How low can the energy of ICl go?

70 nonrelativistic electrons move in the continuum among 2 fixed point nuclei: one of charge 53 and one of charge 17. All Coulomb terms are included. E is the infimum of the ground-state energy, in hartrees, over all positions of the nuclei. Bound it by hand.

Final and intermediate bounds are rounded outwards (lower ones down, upper ones up) unless marked ≈, with the constant K rounded down. Gaps come from the printed bounds.

1. The united atom. Drop every repulsion, and give a nucleus of charge Z the share Z/70 of the kinetic energy. The Hamiltonian becomes an average of bare atoms of charge 70, whose shells fill as 2, 8, 18, 32, 10:
E ≥ −2450·(2 + 8/4 + 18/9 + 32/16 + 10/25) = −20580.

2. The nearest nucleus. The potential is linear in each nuclear charge, so at worst each is 0 or 53. By Baxter's inequality the whole potential energy is at least −Σ 107/dᵢ, where dᵢ is electron i's distance from the nearest nucleus. The kinetic energy at density ρ is at least K∫ρ^(5/3) (Lieb–Thirring), with K = 2.23 (Frank, Hundertmark, Jex and Nam), and Kρ^(5/3) − Wρ ≥ −cW₊^(5/2) with c = 0.4(0.6/K)^(3/2). Here c ≤ 0.0559. For W = 107/d − 107/0.2, ∫W₊^(5/2) ≤ 2·(5π²/4)·107^(5/2)·√0.2 ≤ 1307000, so
E ≥ −0.0559·1307000 − 70·107/0.2 ≥ −110520.

3. Teller's theorem. By Lieb and Oxford, Σ 1/rᵢⱼ averages at least the Hartree energy D less 1.68∫ρ^(4/3). Since 1.68ρ^(4/3) ≤ 0.09ρ^(5/3) + 0.84²ρ/0.09, that costs 0.84²·70/0.09 = 548.8 and leaves K = 2.14, with c ≤ 0.0594. What remains is a Thomas–Fermi functional, in which atoms never bind, so each nucleus can be treated alone. The tangent to D at a cloud that screens Z/r to W = Z/(r(1 + ar)²) costs 0.4Z²a, and ∫W^(5/2) = (35π²/32)Z^(5/2)/√a.
I, with a = 3.2: 0.4·53²·3.2 + 0.0594·(35π²/32)·53^(5/2)/√3.2 ≤ 10930
Cl, with a = 2.2: 0.4·17²·2.2 + 0.0594·(35π²/32)·17^(5/2)/√2.2 ≤ 769.5
So E ≥ −10930 − 769.5 − 548.8 ≥ −12250.

4. Separate atoms as the trial state. For this bound, take the fillings 1s² 2p⁶ 2s² 3d¹⁰ 3s² 3p⁶ 4f¹⁴ 4s² 4p⁶ 4d³ and 1s² 2p⁶ 2s² 3d⁷, which needn't be the atom's own. Average over determinants and drop exchange. By Newton's theorem each pair repels by at most ⟨1/r⟩ of its later member, so each subshell sees a point charge Z* and can be hydrogenic. Within a nodeless one there is a further factor 1 − C(4n, 2n)/16ⁿ, at most 5/8 for 1s, 0.73 for 2p, 0.78 for 3d and 0.81 for 4f. Some combination of hydrogenic 3d and 4d is orthogonal to the 3d already chosen, and serves as 4d with energy at most −Z*²/32; likewise for 2s, 3s, 3p, 4s and 4p.
I 1s²: Z* = 53 − 5/16 = 52.6875, energy −2·52.6875²/2 ≤ −2775
I 2p⁶: Z* = 53 − 2 − 2.5·0.73 = 49.175, energy −6·49.175²/8 ≤ −1813
I 2s²: Z* = 53 − 8 − 0.5 = 44.5, energy −2·44.5²/8 ≤ −495
I 3d¹⁰: Z* = 53 − 10 − 4.5·0.78 = 39.49, energy −10·39.49²/18 ≤ −866
I 3s²: Z* = 53 − 20 − 0.5 = 32.5, energy −2·32.5²/18 ≤ −117
I 3p⁶: Z* = 53 − 22 − 2.5 = 28.5, energy −6·28.5²/18 ≤ −270
I 4f¹⁴: Z* = 53 − 28 − 6.5·0.81 = 19.735, energy −14·19.735²/32 ≤ −170
I 4s²: Z* = 53 − 42 − 0.5 = 10.5, energy −2·10.5²/32 ≤ −6.8
I 4p⁶: Z* = 53 − 44 − 2.5 = 6.5, energy −6·6.5²/32 ≤ −7.9
I 4d³: Z* = 53 − 50 − 1 = 2, energy −3·2²/32 ≤ −0.37
Cl 1s²: Z* = 17 − 5/16 = 16.6875, energy −2·16.6875²/2 ≤ −278.4
Cl 2p⁶: Z* = 17 − 2 − 2.5·0.73 = 13.175, energy −6·13.175²/8 ≤ −130.1
Cl 2s²: Z* = 17 − 8 − 0.5 = 8.5, energy −2·8.5²/8 ≤ −18.0
Cl 3d⁷: Z* = 17 − 10 − 3·0.78 = 4.66, energy −7·4.66²/18 ≤ −8.4
Adding the atoms, E ≤ −6521.07 − 434.9 ≤ −6950.

Result: −12250 ≤ E ≤ −6950. Relative to the trial state's total binding, 6950, the gaps are 196% (united atom), 1490% (Baxter and Lieb–Thirring) and 76.3% (Teller). Step 1 isn't extensive: for 4 copies of ICl the united atom gives −39200·(2 + 8/4 + 18/9 + 32/16 + 50/25 + 72/36 + 98/49) = −548800, below step 2's −442080.